Two atoms in a one-dimensional trap with a point barrier

Atoms A and B of masses 1 and 2 move on a continuous line, each in a harmonic trap with ħ = ω = 1, at whose centre sits a fixed point barrier C. Pairs repel by gδ(x − x′), with g(AB) = 1, g(AC) = 10 and g(BC) = 10. E is the third level of even parity.

Bounds are rounded outwards (lower ones down, upper ones up). Gaps come from the printed numbers.

In mass-scaled coordinates this is a plane oscillator, where a pair of reduced mass μ makes a δ line of strength γ = g√μ: 1√(2/3) = 0.81650 for AB, 10√1 = 10.000 for AC and 10√2 = 14.142 for BC. Each ordering fills a wedge of angle φ, with cos²φ = (2/3) × 1/1² = 2/3 (35.264°) for BAC, cos²φ = (2/3) × 2/2² = 1/3 (54.736°) for ABC and φ = 90° for ACB. Free levels are 1, 3, 3, 3, 5, 5, 5, 5, …, and hard cores on all three pairs give 3 + 180°/90.000° in ACB, so 3 ≤ E ≤ 5.

In the free states with (2, 0), (1, 1) and (0, 2) quanta along and across AB, √π V = 0.81650 × [[1, 0, 0], [0, 0, 0], [0, 0, 1/2]] + 10.000 × [[1/2, 1/3, 1/3], [1/3, 2/3, 0], [1/3, 0, 1/3]] + 14.142 × [[1/3, 0, 1/3], [0, 2/3, −1/3], [1/3, −1/3, 1/2]] ≈ [[10.531, 3.333, 8.047], [3.333, 16.095, −4.714], [8.047, −4.714, 10.813]], with eigenvalues 0.541, 17.446 and 19.452, so first order estimates 3 + 17.446/√π = 12.843, beyond even the hard-core value.

Weinstein weakens each line by letting it act on only n Hermite modes. With G their free resolvent, each negative eigenvalue of 1/γ + G(ε) is a level lifted above ε. Take ε = 3.59 and the mode exp(−x²/2), which leaves 3.09 for the motion across. On one line G = Γ(−1.295)/2Γ(−0.795) = −0.30016. Between lines √π G = Σⱼ C(2j, j) 4⁻ʲ cos²ʲφ/(2j + 1 − ε):
AB and AC: −1/2.59 − (1/3)/0.59 + (1/6)/1.41 + (5/54)/3.41 + (35/648)/5.41 + …, so the whole series gives G = −0.44395
AB and BC: −1/2.59 − (1/6)/0.59 + (1/24)/1.41 + (5/432)/3.41 + (35/10368)/5.41 + …, so G = −0.35817
AC and BC: −1/2.59, so G = −0.21783.
On AB, AC and BC, 1/γ + G = [[1.22474 − 0.30016, −0.44395, −0.35817], [−0.44395, 0.10000 − 0.30016, −0.21783], [−0.35817, −0.21783, 0.07071 − 0.30016]], with eigenvalues −0.639, −0.00030 and 1.13. Of four free levels under 3.59, two can stay, so E ≥ 3.59. At 3.64, [[0.973, −0.412, −0.341], [−0.412, −0.152, −0.214], [−0.341, −0.214, −0.181]] lifts one of four, too few.

Rayleigh–Ritz with polynomials in each wedge's polar coordinates gives upper bounds. Gaps are relative to the shift from 3, about 1.82.
n | trial functions | lower | upper | gap | time
1 | hard cores | 3.59 | 5.00 | 77% | 0.11 s
2 | hard cores | 4.34 | 5.00 | 36% | 0.13 s
4 | 61 | 4.8119 | 4.8170 | 0.28% | 0.16 s
8 | 127 | 4.81602 | 4.81651 | 0.027% | 0.24 s
16 | 271 | 4.81639 | 4.81651 | 0.0066% | 0.49 s
32 | 433 | 4.816474 | 4.816503 | 0.0016% | 1.3 s
So 4.816474 ≤ E ≤ 4.816503. Eight modes give 4.757 without AB (whose trial ⟨V⟩ is 0.033), 3.921 without AC (whose trial ⟨V⟩ is 0.144) and 3.948 without BC (whose trial ⟨V⟩ is 0.068).

The same methods enclose the other low levels of this symmetry.
level | free | bounds (lower at n = 8) | all cores hard
lowest | 1 | [2.89096, 2.89195] | 1 + 180°/90.000° ≈ 3.000 in ACB
second | 3 | [3.39406, 3.39432] | 1 + 180°/54.736° ≈ 4.289 in ABC
fourth | 3 | [4.8592, 4.8624] | 1 + 360°/90.000° ≈ 5.000 in ACB
fifth | 5 | [5.115063, 5.115071] | 1 + 180°/35.264° ≈ 6.104 in BAC
sixth | 5 | [5.35754, 5.35833] | 3 + 180°/54.736° ≈ 6.289 in ABC

Scaling all couplings:
g(AB), g(AC), g(BC) | lower at n = 16 | upper
0.1, 1, 1 | 3.7409620 | 3.7409639
0.5, 5, 5 | 4.58577 | 4.58590
2, 20, 20 | 4.92743 | 4.92756
10, 100, 100 | 4.98720 | 4.98746